A ring of 26 squares around 1/3 of a flux quantum

A · · · B · ·
C D E F G H I
J ○ ○ ○ K L M
N O P ○ Q R S
T U V W X Y Z

A flux f = 1/3 threads the hole ○, and the lettered unit squares are field-free, with Neumann walls. Bound the lowest eigenvalue λ₁ of the continuum magnetic Laplacian.

Bounds, including those on the difference between two levels, are rounded outwards (lower ones down, upper ones up). Gaps and that difference come from the printed bounds.

For an upper bound, let ψ have constant modulus, and let its phase change only across the strips from the hole to the outside: D, E, F, J and W of length 1; OU and PV of length 2; KLM, NOP and QRS of length 3. They cross at right angles in O and P, and add like resistors, to Σ1/length = 7, so λ₁ ≤ (2π/3)²/(26×7) ≤ 0.0242.

From below, split ψ into its means on the squares and a remainder, which costs at least π². That gives 1/λ₁ ≤ 1/a + 1/π², where a is the lowest level of the squares' graph Laplacian, with the phase 2π/3 on VW. Less 0.0143, that matrix has these Gaussian pivots:

square | neighbours | diagonal | pivot
A | C | 0.9857 | 0.986
B | G | 0.9857 | 0.986
C | A D J | 2.9857 | 1.971
D | C E | 1.9857 | 1.478
E | D F | 1.9857 | 1.309
F | E G | 1.9857 | 1.222
G | B F H K | 3.9857 | 2.153
H | G I L | 2.9857 | 2.521
I | H M | 1.9857 | 1.589
J | C N | 1.9857 | 1.132
K | G L Q | 2.9857 | 2.401
L | H K M R | 3.9857 | 2.852
M | I L S | 2.9857 | 1.747
N | J O T | 2.9857 | 2.091
O | N P U | 2.9857 | 2.507
P | O V | 1.9857 | 1.587
Q | K R X | 2.9857 | 2.426
R | L Q S Y | 3.9857 | 2.860
S | M R Z | 2.9857 | 1.763
T | N U | 1.9857 | 1.390
U | O T V | 2.9857 | 1.380
V | P U W | 2.9857 | 1.005
W | V X | 1.9857 | 0.991
X | Q W Y | 2.9857 | 1.464
Y | R X Z | 2.9857 | 1.438
Z | S Y | 1.9857 | 0.0021

All 26 are positive, so a > 0.0143 and λ₁ ≥ 0.0142. On Crouzeix–Raviart triangles of diameter h:

h | edges | Liu's bound | linear Ritz | gap/Ritz | time
1 | 174 | 0.0154 | 0.0184 | 16% | 30 ms
1/2 | 660 | 0.0161 | 0.0174 | 7.5% | 60 ms
1/4 | 2568 | 0.01650 | 0.01698 | 2.8% | 0.1 s
1/8 | 10128 | 0.01664 | 0.01683 | 1.1% | 0.7 s

Given Liu's bound on a higher level, Lehmann–Goerisch with quartic elements encloses two.

f | graph bound | given | λ₁ | λ₂ | strips' bound
1/12 | 0.000950 | λ₃ ≥ 0.234 | 0.001104 to 0.001105 | 0.1110 to 0.1111 | π²/6552 ≤ 0.00151
1/6 | 0.00376 | λ₃ ≥ 0.245 | 0.004382 to 0.004384 | 0.1006 to 0.1007 | π²/1638 ≤ 0.00603
1/4 | 0.00834 | λ₃ ≥ 0.26 | 0.009703 to 0.009704 | 0.08714 to 0.08716 | π²/728 ≤ 0.0136
1/3 | 0.0142 | λ₃ ≥ 0.274 | 0.01673 to 0.01674 | 0.07317 to 0.07318 | 2π²/819 ≤ 0.0242
5/12 | 0.0209 | λ₃ ≥ 0.284 | 0.02442 to 0.02443 | 0.06093 to 0.06094 | 25π²/6552 ≤ 0.0377
1/2 | 0.0246 | λ₃ ≥ 0.288 | 0.02876 to 0.02877 | 0.05502 to 0.05503 | π²/182 ≤ 0.0543

At f = 1/2 they avoid crossing by 0.0262 to 0.0263, and the lower quartic state has these probabilities, in percent and uncertified:

<0.1    ·    ·    ·  5.2    ·    ·
<0.1  0.3  1.5  3.3  5.1  6.1  6.5
 0.3    ○    ○    ○  5.7  6.3  6.6
 1.0  1.7  2.4    ○  5.9  6.4  6.7
 1.5  2.0  2.8  4.2  5.5  6.3  6.7